Lehmann's bounds on three ¹A₁ levels of He₃⁴⁺ beside a charge −1 (centred triangle, R = 1.25 bohr)

Two electrons move in the continuum around fixed point charges: He(2), He(3) and X form an equilateral triangle, at a distance R from He(1) at its centre, where R = 1.25. In atomic units Ĥ = h₁ + h₂ + 1/r₁₂, with h = −∇²/2 − 2/r_He(1) − 2/r_He(2) − 2/r_He(3) + 1/r_X. Energies omit the Coulomb energy among the centres, −2/1.25 + 2·4/1.25 − 2·2/2.165 + 4/2.165 = 4.8. The point group is C2v, with He(1) at (0, 0, 0.18), He(2) at (0, 1.08, −0.45), He(3) at (0, −1.08, −0.45) and X at (0, 0, 1.43). In the sector ¹A₁ (totally symmetric), the levels are E₀ ≤ E₁ ≤ …, with each multiplet counted once. Enclose the lowest few together.

Energy bounds are rounded outwards (lower ones and ρ down, upper ones up), and certified gaps are rounded up. Heights above E₀ and their percentages come from the printed bounds.

The states of h below −0.99 are counted by the eigenvalues above 1 of its Birman–Schwinger kernel. Expanding that in 2600 Sturmians, with a bound on the rest, shows that eigenvalue number 15 is at most 0.976, so there are only 14: 7×a₁ + 3×b₂ + 3×b₁ + a₂. Gaussian orbitals |i⟩ approximate those, and 3×b₂ + 5×a₁ + 3×b₁ + a₂ more allow for correlation. Bounds on their residuals prove h ≥ Σ eᵢ|i⟩⟨i| − 0.99(1 − P), where P projects on all 26. These are the main ones used below, with their radius about the centre of |charge|, their mean inverse distance from each kind of centre (which shows where they sit) and their e:

orbital | √⟨r²⟩ | ⟨1/r_He(1)⟩ | ⟨1/r_He(2)⟩ | ⟨1/r_X⟩ | e
1a₁ | 0.949 | 1.64 | 1.04 | 0.61 | −4.805
1b₂ | 1.34 | 0.82 | 1.36 | 0.48 | −3.870
2a₁ | 1.32 | 1.47 | 1.05 | 0.59 | −3.034
3a₁ | 1.7 | 0.68 | 0.75 | 0.45 | −2.082
4a₁ | 2.4 | 0.54 | 0.55 | 0.44 | −1.674
5a₁ | 2.8 | 0.55 | 0.45 | 0.35 | −1.312

Without repulsion a configuration has its bare energy, the sum of its e. A state with an electron outside P is only known to lie above −4.805 − 0.99 = −5.795, a ceiling on every bound from these orbitals. Bazley's projection restores part of the repulsion: by Cauchy–Schwarz, 1/r₁₂ is at least the operator that is (Q r₁₂ Q)⁻¹ on a set Q of configurations and 0 elsewhere, so that replacement lowers every level.

Alone in Q, a configuration is lifted by 1/⟨r₁₂⟩, which is less than its true ⟨1/r₁₂⟩, while the others stay at their bare energies. The lowest few are:

sector | configuration | bare | ⟨r₁₂⟩ | bare + 1/⟨r₁₂⟩ | ⟨1/r₁₂⟩
¹A₁ | (1a₁)² | −4.805 − 4.805 = −9.610 | 1.197 | −8.77 | 1.11
¹A₁ | 1a₁ 2a₁ | −4.805 − 3.034 = −7.839 | 1.309 | −7.08 | 1.17
¹A₁ | (1b₂)² | −3.870 − 3.870 = −7.740 | 1.596 | −7.11 | 0.963
¹A₁ | 1a₁ 3a₁ | −4.805 − 2.082 = −6.887 | 1.714 | −6.30 | 0.773
¹A₁ | 1a₁ 4a₁ | −4.805 − 1.674 = −6.479 | 2.342 | −6.05 | 0.553
¹A₁ | 1a₁ 5a₁ | −4.805 − 1.312 = −6.117 | 2.667 | −5.74 | 0.498
¹A₁ | (2a₁)² | −3.034 − 3.034 = −6.068 | 1.637 | −5.46 | 0.890

That projection supplies a ρ ≤ Eₙ. Take the lowest n Ritz functions ψ of K correlated Gaussians, with upper bounds λ and residuals r = (Ĥ − λ)ψ. If their matrix of (Ĥ − x)(Ĥ − ρ) has k negative eigenvalues, then at least k levels lie between x and ρ, so Eₙ₋ₖ > x. That is Lehmann's bound. Even with half its kinetic energy, h is certified to stay above −7.2. So with T the electrons' kinetic energy and any s > 0, Ĥ + c ≥ (T + s)/2 for c = 14.4 + s/2. Dividing the product by Ĥ + c gives a weighted bound, in which (ρ + c)μ takes the place of ‖r‖² when x is near λ, for a certified μ ≥ 2⟨r|(T + s)⁻¹|r⟩. For comparison, "one by one" estimates the gap from applying that to single functions from the top down, each taking as its ρ the better of the result for the level above and Bazley's bound on it.

¹A₁ has 12·13/2 (a₁⊗a₁) + 6·7/2 (b₂⊗b₂) + 6·7/2 (b₁⊗b₁) + 2·3/2 (a₂⊗a₂) = 123 configurations. With Q made from the lowest orbitals:

orbitals | size of Q | E₀ ≥ | E₁ ≥ | E₂ ≥ | E₃ ≥
1 | 1 | −8.775 | −7.839 | −7.740 | −6.887
2 | 2 | −8.748 | −7.839 | −7.062 | −6.887
3 | 4 | −8.718 | −7.159 | −6.887 | −6.795
4 | 5 | −8.715 | −7.158 | −6.887 | −6.795
6 | 12 | −8.704 | −7.150 | −6.784 | −6.272
9 | 18 | −8.701 | −7.142 | −6.774 | −6.267
14 | 41 | −8.695 | −7.132 | −6.759 | −6.249
20 | 73 | −8.676 | −7.112 | −6.731 | −6.234
26 | 123 | −8.654 | −7.084 | −6.671 | −6.201

Take n = 3, ρ = −6.201, s = 5 and c = 16.9. In brackets is each Ritz value's gap to its weighted lower bound, with both rounded outwards:

K | λ₀ | λ₁ | λ₂ | seconds
6 | −8.405 (4.676) | −6.914 (2.678) | −6.361 (2.929) | 0.7
12 | −8.570 (0.658) | −6.988 (1.941) | −6.509 (1.533) | 1.3
24 | −8.600 (0.131) | −7.024 (0.805) | −6.561 (0.838) | 2.8
48 | −8.611 (0.032) | −7.038 (0.101) | −6.586 (0.270) | 7.2
96 | −8.6136 (0.0059) | −7.041 (0.018) | −6.590 (0.057) | 20
192 | −8.61411 (0.00086) | −7.0417 (0.0031) | −6.5917 (0.0098) | 64

At K = 192, the certified gaps compare with the estimates from the matrix's diagonal alone:

level | ‖r‖²/(ρ − λ) | unweighted gap | μ(ρ + c)/(ρ − λ) | weighted gap | one by one
E₀ | 0.664/2.41311 ≈ 0.28 | 0.28 | 0.000192·10.699/2.41311 ≈ 0.00085 | 0.00086 | 0.0012
E₁ | 0.733/0.8407 ≈ 0.87 | 1.3 | 0.000239·10.699/0.8407 ≈ 0.0030 | 0.0031 | 0.0056
E₂ | 0.644/0.3907 ≈ 1.6 | 1.4 | 0.000355·10.699/0.3907 ≈ 0.0097 | 0.0098 | 0.0097

level | leading configurations (uncertified) | best enclosure | height above E₀
E₀ | (1a₁)² 95% | [−8.61497, −8.61411] | —
E₁ | (1b₂)² 56%, 1a₁ 2a₁ 35% | [−7.0448, −7.0417] | [1.56931, 1.57327] (±0.13%)
E₂ | 1a₁ 2a₁ 54%, (1b₂)² 32% | [−6.6015, −6.5917] | [2.01261, 2.02327] (±0.26%)